Energy bounds for the spin-1 transverse-field Ising chain with correlated random bonds

An infinite chain has spins Sₙ of length 1 (ħ = 1). A bond of type A adds −SˣₙSˣₙ₊₁ to H, and one of type B adds −0.25 SˣₙSˣₙ₊₁. Each site adds −Sᶻₙ. The letters form a Markov chain: A follows A with probability 1/3, and follows B with probability 1. Bound the ground-state energy per site, e.

Bounds are rounded outwards (lower ones down, upper ones up). Gaps come from the printed bounds.

A and B have frequencies 3/5 and 2/5. Share each term equally among the windows of three spins that hold it. H is the sum of the windows' operators, so e is at least the mean of their lowest levels.

bonds | frequency | operator | lowest level
AA | 1/5 | −0.5 Sˣ₁Sˣ₂ − 0.5 Sˣ₂Sˣ₃ − (1/3) Sᶻ₁ − (1/3) Sᶻ₂ − (1/3) Sᶻ₃ | −1.2896
AB | 2/5 | −0.5 Sˣ₁Sˣ₂ − 0.125 Sˣ₂Sˣ₃ − (1/3) Sᶻ₁ − (1/3) Sᶻ₂ − (1/3) Sᶻ₃ | −1.1207
BA | 2/5 | −0.125 Sˣ₁Sˣ₂ − 0.5 Sˣ₂Sˣ₃ − (1/3) Sᶻ₁ − (1/3) Sᶻ₂ − (1/3) Sᶻ₃ | −1.1207

So e ≥ −1.1545.

On four spins equal shares give −1.1403. Shares may depend on the word, if they still add up along the chain. These optimized and rounded ones do better:

bonds | frequency | operator | lowest level
AAA | 1/15 | −0.28 Sˣ₁Sˣ₂ − 0.44 Sˣ₂Sˣ₃ − 0.28 Sˣ₃Sˣ₄ − 0.16 Sᶻ₁ − 0.34 Sᶻ₂ − 0.34 Sᶻ₃ − 0.16 Sᶻ₄ | −1.2650
AAB | 2/15 | −0.28 Sˣ₁Sˣ₂ − 0.72 Sˣ₂Sˣ₃ − 0.13 Sˣ₃Sˣ₄ − 0.16 Sᶻ₁ − 0.5 Sᶻ₂ − 0.8 Sᶻ₃ − 0.04 Sᶻ₄ | −1.6915
ABA | 2/5 | 0 | 0
BAA | 2/15 | −0.12 Sˣ₁Sˣ₂ − 0.72 Sˣ₂Sˣ₃ − 0.28 Sˣ₃Sˣ₄ − 0.04 Sᶻ₁ − 0.8 Sᶻ₂ − 0.5 Sᶻ₃ − 0.16 Sᶻ₄ | −1.6879
BAB | 4/15 | −0.12 Sˣ₁Sˣ₂ − Sˣ₂Sˣ₃ − 0.13 Sˣ₃Sˣ₄ − 0.04 Sᶻ₁ − 0.96 Sᶻ₂ − 0.96 Sᶻ₃ − 0.04 Sᶻ₄ | −2.1615

So e ≥ −1.1114.

From above, cut the chain into blocks in symmetrized ground states, so that cut bonds average to zero. For example, open blocks have ground energies −2.136 for A, −2.008 for B, −4.538 for AAA, −4.336 for AAB, −4.288 for ABA and −4.158 for BAB. Cuts chosen from left to right, each after seeing the bonds of the longest allowed block and the next bond, give e ≤ −1.061 for blocks of up to 2 spins, −1.091 for 4, −1.097 for 6 and −1.099 for 8.

In the optimized lower bounds below, each window may pass to the next any operator on their common spins, which can beat the shares printed above. A gap is the distance to −1.099, as a fraction of |e| ≈ 1.099.

spins | words | equal shares | gap | optimized | gap | time
3 | 3 | −1.1545 | 5.1% | −1.122 | 2.1% | 0.1 s
4 | 5 | −1.1403 | 3.8% | −1.110 | 1.0% | 0.7 s

Hence −1.110 ≤ e ≤ −1.099. The lower bound comes from the optimized windows of four spins in this table, by a separate certificate that is not printed. As an uncertified estimate, a matrix-product state on a typical sample of 1500 bonds has −1.103 per site.